The hyperfine ground state of an organic radical with 15 nuclei

A spin 1/2, S₁, has H = Σ A S₁·I (model values, MHz) with 6 × ¹H (I = 1/2, A = 24), 6 × ¹H (I = 1/2, A = 10), 2 × ²H (I = 1, A = 3) and 1 × ¹³C (I = 1/2, A = −50). Bound the lowest energy E₀.

Bounds are rounded outwards (lower ones down, upper ones up), term by term in the sums for δ. Errors come from the printed bounds.

E₀ is at least the sum of the minima of H's parts, and for spins a ≤ b a dot product lies between −a(b+1) and ab. Nucleus by nucleus, E₀ ≥ −6×24×(1/2)×(1/2 + 1) − 6×10×(1/2)×(1/2 + 1) − 2×3×(1/2)×(1 + 1) − 50×(1/2)×(1/2) = −171.5.

Call the groups' total spins S₂ to S₅. A star of bonds has no sign problem, so by Perron–Frobenius the ground state has each at its largest size, K = 6×1/2 = 3 for S₂, 6×1/2 = 3 for S₃, 2×1 = 2 for S₄ and 1/2 for S₅. Lieb–Mattis gives its total spin, S = |3 + 3 + 2 − 1/2 − 1/2| = 7. The collinear state gives E₀ ≤ −(1/2)×(24×3 + 10×3 + 3×2 + 50×1/2) = −66.5, and group by group E₀ ≥ −24×(1/2)×(3 + 1) − 10×(1/2)×(3 + 1) − 3×(1/2)×(2 + 1) − 50×(1/2)×(1/2) = −85.

Slice the couplings into nested layers, each with one coupling to a sum of spins S(…):
  14 S₁·S₂ ≥ −14×(1/2)×(3 + 1) = −28
  7 S₁·S(2,3) ≥ −7×(1/2)×(6 + 1) = −24.5
  3 S₁·S(2,3,4) ≥ −3×(1/2)×(8 + 1) = −13.5
  −50 S₁·S₅ ≥ −50×(1/2)×(1/2) = −12.5
So E₀ ≥ −78.5.

The negative couplings give at least −12.5, and the positive ones can be treated better. For spin 1/2 and A > 0 the ground state has every group up and the central spin down, mixed with single flip-flops. Its energy is −ΣAK/2 − δ, where the secular equation reads δ = Σ A²K/(2ΣAK + 2δ − A). Here 2ΣAK = 216 and A²K = 24²×3 = 1728, 10²×3 = 300, 3²×2 = 18. The right side falls with δ, so upper and lower bounds alternate, starting from half the largest A:
  δ ≤ 12 gives δ ≥ 1728/216 + 300/230 + 18/237 ≥ 8 + 1.304 + 0.075 = 9.379
  δ ≥ 9.379 gives δ ≤ 1728/210.758 + 300/224.758 + 18/231.758 ≤ 8.199 + 1.335 + 0.078 = 9.612
  δ ≤ 9.612 gives δ ≥ 1728/211.224 + 300/225.224 + 18/232.224 ≥ 8.1808 + 1.332 + 0.0775 = 9.5903
  δ ≥ 9.5903 gives δ ≤ 1728/211.1806 + 300/225.1806 + 18/232.1806 ≤ 8.1826 + 1.3323 + 0.0776 = 9.5925
So E₀ ≥ −12.5 − (216/4 + 9.5925) = −76.0925.

From above, couple spins of sizes a and b to c (a ⊗ b → c), step by step. In a coupled state Sᵢ acts as gᵢS(X) (projection theorem), with g = 1 at first. Joining X to Y adds the energy G times the product S(X)·S(Y), where G = Σ A gᵢgⱼ over the bonds between them:
  Align S(1,5) to 1: g = 1/2, inner bonds −50×0.25 = −12.5.
  Align S(2,3) to 6: g = 1/2.
  S(1,5) with S(2,3), 1 ⊗ 6 → 5: product (30 − 2 − 42)/2 = −7, G = 24×(1/2)×(1/2) + 10×(1/2)×(1/2) = 8.5, energy −59.5; g scales by (2 − 7)/30 = −1/6 and 7/6.
  S(1,2,3,5) with S₄, 5 ⊗ 2 → 7: product (56 − 30 − 6)/2 = 10, G = 3×(−1/12) = −0.25, energy −2.5.
So E₀ ≤ −12.5 − 59.5 − 2.5 = −74.5, with S = 7.

Diagonalizing 13 states certifies −75.984 ≤ E₀ ≤ −75.983 MHz. Measured from the upper end, and relative to the 9.483 that it gains below the collinear state, the errors are 1007% for nuclei, 95.1% for groups, 27% for layers, 1.2% for δ and 16% for the coupled state. At total Sᶻ = 7, ⟨Sᶻ⟩ ≈ −0.413 for S₁, 2.864 for S₂, 2.970 for S₃, 1.998 for S₄ and −0.419 for S₅.